Torsional levels of 2-chloroacrolein

Let φ be the C–C–C–O dihedral angle of 2-chloroacrolein (SMILES C=C(Cl)C=O). In cm⁻¹, on 2π-periodic functions,

H = −(d/dφ)F(d/dφ) + V, F = 2.07 − 0.12 cos φ + 0.31 cos 2φ,
V = 1363 − 80 cos φ − 1243 cos 2φ + 216 cos 3φ + 16 cos 4φ.

V was fitted to MP2/def2-TZVP energies along a relaxed scan (rms error 8 cm⁻¹), and F to the inverse reduced moment of inertia; the rounded numbers define H. Let E₀ < E₁ < … be the levels whose states are even in φ. Bound the ground level E₀ and the spacings above it, and find what they prove about the shape of 2-chloroacrolein. All claims are about this model, not about experiment.

Bounds, including derived ones, the tabulated min U and any figure marked "at least", are rounded outwards (lower ones down, upper ones up). Percentages come from the printed numbers.

Between 0° and 180°, V peaks at 98° (2670.6). The well at 0° has V = 272.00 and V″ = 2852.0, so its harmonic quantum is √(2·2.2600·2852.0) = 113.54 and its harmonic ground level 328.77. The well at 180° has V = 0.00 and V″ = 6580.0, so its harmonic quantum is √(2·2.5000·6580.0) = 181.38 and its harmonic ground level 90.69.

For any S(φ), Barta's inequality with exp S gives E₀ ≥ min U, where U = V − (FS′)′ − FS′². A cosine series S makes U a polynomial in cos φ, whose minimum is checked by Sturm's theorem.

S = −31.5 cos φ gives U ≈ 412.9 − 110.6 cos φ − 366.0 cos 2φ + 171.6 cos 3φ + 92.9 cos 4φ, with the minima 81.5 at 35° and 78.8 at 180°.

S = −33.27 cos φ + 0.61 cos 2φ gives a U with the minima 89.871 at 36° and 89.091 at 173°.

S = −35.78087 cos φ + 0.976469 cos 2φ + 0.436424 cos 3φ gives a U with the minima 89.39792 at 52°, 89.39731 at 168° and 89.39732 at 180°.

cosines in S | best min U found | distance to the upper bound 89.399473, relative to the zero-point energy 89.4 | time
1 | 78.7 | 12% | 80 ms
2 | 89.09 | 0.35% | 100 ms
3 | 89.3973 | 0.0024% | 200 ms
4 | 89.399465 | 8.9×10⁻⁶% | 300 ms

Excited levels need another argument. Keep cos mφ for m ≤ M. Within the omitted waves H ≥ 1.75m², and only the first 4 of them couple back, so a finite matrix bounds every level from below. That floor passes E₁ only from m ≈ √(328.4/1.75) = 13.7. The upper ends are Ritz values, and the results after this table use M = 36. Rows that would repeat the one above are left out.

M | E₀ | E₁ | time
6 | [−251, 158] | [−151, 355] | 7 ms
12 | [−20, 93] | [81, 329] | 10 ms
18 | [89.325, 89.419] | [328.4171, 328.4209] | 20 ms
24 | [89.399443, 89.399491] | [328.420706, 328.420707] | 20 ms
30 | [89.399472, 89.399473] | [328.420706, 328.420707] | 30 ms

In this table Barta's bound with 4 cosines is passed at M = 30. The lowest harmonic level, 90.69, is too high by at least 1.2.

With E₁ in [328.420706, 328.420707], the spacing E₁ − E₀ is 239.02 to 239.03. The same truncation works in the other sector, where the bounds are subtracted before rounding. Among sin mφ, the lowest level is 177.53 to 177.54 above E₀. E₀ is about 2581.2 below the lowest peak, at 98°.

Which levels belong to the well at 0°? A Ritz vector's residual, over the certified distance to the neighbouring levels, bounds the error in any probability (Davis–Kahan), here by 7×10⁻⁸. The weights from 0° to 98°, with its symmetric images, are:

level | energy | weight
E₀ | [89.399472, 89.399473] | ≤ 0.001
E₁ | [328.420706, 328.420707] | ≥ 0.999

So E₁ is the first of these levels to lie mostly in that range, and it is below the well's rim, 2670.6. That conformer of 2-chloroacrolein is 239.02 to 239.03 cm⁻¹ above the ground level. Against the well at 180°, the minima alone would say 272.00, and the harmonic levels 238.08.

Gaps and ratios use the printed bounds unless stated. Intermediate decimals and uncertified values are each rounded from full precision.